Weighted clusters for the mixed-field Ising antiferromagnet on the kagome lattice with bonds across the hexagons, J = (1, 1), g = 6, h = 2

Spins 1/2 with Pauli matrices X, Y, Z sit on the infinite kagome lattice with bonds across the hexagons. Its 2D cell has three sites (A1 to A3), and A2(0,1) is A2 shifted by (0,1) cells. Each cell's nine bonds form two symmetry classes:
class 1, J₁ = 1: A1–A2, A1–A2(0,1), A1–A3, A1–A3(−1,1), A2–A3, A2–A3(−1,0) (making a connected net)
class 2, J₂ = 1: A1–A1(1,0), A2–A2(1,−1), A3–A3(0,1) (diameters of the hexagons, making chains)
H = Σ J ZᵢZⱼ − h Σ Xᵢ − g Σ Zᵢ counts each bond once, with g = 6 and h = 2. Bound the ground-state energy per site, e.

Bounds are rounded outwards (lower ones down, upper ones up). Unless stated otherwise, gaps and percentages come from the printed numbers.

Let z₁, z₂ be the means of ⟨ZZ⟩ over each class, x that of ⟨X⟩ over the sites and m that of ⟨Z⟩ over the sites. Then e = 2z₁ + z₂ − 2x − 6m. A site's X term anticommutes with its half of its bonds plus its Z term, of norm 9. Their squares add, so e ≥ −√(2² + 9²) ≥ −9.2196.

Any state bounds e from above. These repeat a unit along the given cell vectors, perhaps with commuting or disjoint gates on top, so that interval arithmetic can evaluate them on the infinite lattice.
optimized unit | repeated by | e ≤
three unentangled spins | (1,0) (0,1) | −4.1594
three spins with 9 commuting gates exp(−iθSᶻSᶻ), one a bond, in local axes | (1,0) (0,1) | −4.2227
one 15-site cluster | (2,−3) (1,1) | −4.2053
one 15-site cluster joined by three 4-site and one 3-site gate | (2,−3) (1,1) | −4.2244

For Anderson's cluster bound, spread one cell's total couplings, 6 for z₁, 3 for z₂, −6 for x and −18 for m, over the matching terms in a cluster, to make an operator W. Averaged over its symmetry copies, ⟨W⟩ = 3e in the ground state, so e ≥ λ/3 for its lowest eigenvalue λ. The weights can be tuned, and other terms added with weights that cancel over equivalent places, since neither changes that average. These are six of 47 clusters tried with tuned weights, each the best trade-off of bound and simplicity in its size range, except II, picked as a weaker contrast:
I, a class-1 bond with one of its nine neighbours and two further sites: A1, A2, A3, A3(0,1), A3(0,−1)
II, a square with two of its twelve neighbours: A1, A3, A3(0,1), A1(1,0), A2(1,0), A2(0,1)
III, A1 with its six neighbours: A1, A1(1,0), A1(−1,0), A2, A3, A2(0,1), A3(−1,1)
IV, A1 with its six neighbours and two further sites: A1, A1(1,0), A1(−1,0), A1(2,0), A1(−2,0), A2, A3, A2(0,1), A3(−1,1)
V, A1 with its six neighbours and four further sites: A1, A1(1,0), A1(−1,0), A2, A3, A2(0,1), A3(−1,1), A2(1,0), A3(−1,0), A3(0,1), A2(−1,1)
VI, A1 with its six neighbours and six further sites: A1, A1(1,0), A1(−1,0), A1(2,0), A1(−2,0), A2, A3, A2(0,1), A3(−1,1), A2(1,0), A3(−1,0), A3(0,1), A2(−1,1)

The table has certified lower bounds on e, with the number of free weights in brackets. The gap is from a row's best bound to the best trial state's energy, relative to that energy's magnitude, 4.2244.
cluster | sites | bonds by class | equal weights | tuned weights | added pair terms | added three-site terms | gap | seconds
I | 5 | 3+2 | −5.5692 | −4.2937 (5) | −4.2855 (11) | −4.2855 (15) | 1.4% | 0.1
II | 6 | 6+3 | −4.3219 | none free | none free | none free | 2.3% | <0.1
III | 7 | 6+2 | −6.2260 | −4.2629 (5) | −4.2511 (15) | −4.2508 (23) | 0.62% | 0.4
IV | 9 | 6+4 | −5.6814 | −4.2601 (8) | −4.2477 (28) | −4.2474 (64) | 0.54% | 4
V | 11 | 14+6 | −4.4731 | −4.2545 (10) | −4.2427 (51) | not run | 0.43% | 5
VI | 13 | 14+8 | −4.5266 | −4.2526 (13) | −4.2402 (74) | not run | 0.37% | 48
On VI, tuned weights close 91% of the gap from −4.5266 and added pair terms 4.1%. The 5 sites of I beat the 6 of II by 0.0364.

Number the sites of III from 1 to 7. Each row's terms share its weight evenly.
for | terms | equal weight | mean in a ground state of that W | tuned weight
z₁ | 1–4, 1–5, 1–6, 1–7 | 4 | −0.929 | 5.36
z₁ | 4–5, 6–7 | 2 | 0.899 | 0.64
z₂ | 1–2, 1–3 | 3 | −0.957 | 3
x | 1 | −6/7 | 0.207 | −4.54
x | 2, 3 | −12/7 | 0.208 | −0.53
x | 4, 5, 6, 7 | −24/7 | 0.315 | −0.93
m | 1 | −18/7 | −0.978 | −9.82
m | 2, 3 | −36/7 | 0.978 | −2.68
m | 4, 5, 6, 7 | −72/7 | 0.949 | −5.5
Equal weights let m be −0.978 on site 1 but 0.978 on the equivalent site 2. Tuning gives these two terms the weights −9.8 and −1.3, and both means become 0.611 in a mixture of the tuned W's lowest states. With these rounded weights, interval Cholesky factorization proves W ≥ −12.7887, so e ≥ −4.2629.

That optimum still tells apart operators that the lattice makes equivalent. Added terms equalize the sets (a) and (b) in turn, each the best of up to four tried, using three of the ten further free weights.
set | added terms | mean just before its turn | weight
(a) | Y₁Y₄, Y₁Y₅, Y₁Y₆, Y₁Y₇ | 0.096 | −0.57
(a) | Y₄Y₅, Y₆Y₇ | 0.177 | 0.57
(b) | X₂Z₅, X₂Z₆, X₃Z₄, X₃Z₇ | 0.404 | −0.29
(b) | Z₃X₄, Z₂X₅, Z₂X₆, Z₃X₇ | 0.432 | 0.28
(b) | X₄Z₇, X₅Z₆, Z₅X₆, Z₄X₇ | 0.439 | 0.01
The nine earlier weights are now 4.39, 1.61, 3, −4.57, −0.19, −1.24, −9.21, −2.77, −6.02. With this rounding, W ≥ −12.7606, so e ≥ −4.2536, a gain of 0.0093. With unrounded weights, the two steps bring 83% and 17% of the gain. The table's −4.2511 comes from a separate certificate, with all 15 free weights tuned to seven decimals.

The best lower bound is the table's entry for VI with added pair terms, whose certificate isn't printed. So −4.2402 ≤ e ≤ −4.2244, which is 0.0650 to 0.0808 below the unentangled state's −4.1594. Diagonalizing 15 sites with periods (2,−3) (1,1) gives an uncertified −4.2320.
uncertified mean | optimum of cluster VI | best trial state | difference × coefficient in e
z₁ | 0.3427 | 0.3710 | 0.0566
z₂ | 0.3337 | 0.3768 | 0.0431
x | 0.7301 | 0.7312 | −0.0022
m | 0.6332 | 0.6468 | −0.0816
The last column adds up to 0.0159, which differs from cluster VI's gap of 0.0158 owing to rounding.

Retuning cluster V, without added terms, at other values of g gives these bounds, beside its uncertified means:
g | e ≥ | z₁ | z₂ | x | m
0 | −2.5454 | −0.27 | −0.53 | 0.74 | 0.00
2 | −2.7276 | −0.23 | −0.42 | 0.74 | 0.18
4 | −3.2724 | −0.07 | −0.14 | 0.75 | 0.37
8 | −5.7086 | 0.65 | 0.65 | 0.57 | 0.82
10 | −7.4492 | 0.83 | 0.83 | 0.41 | 0.91
14 | −11.2441 | 0.94 | 0.94 | 0.24 | 0.97
Used as a trial state at another g, the original ground state has energy e + (−m)(g − 6), which can't be below that row's bound. Since e ≤ −4.2244, g = 8 gives m ≤ (−5.7086 + 4.2244)/(−2) ≤ 0.743 and g = 4 gives m ≥ (−3.2724 + 4.2244)/2 ≥ 0.476.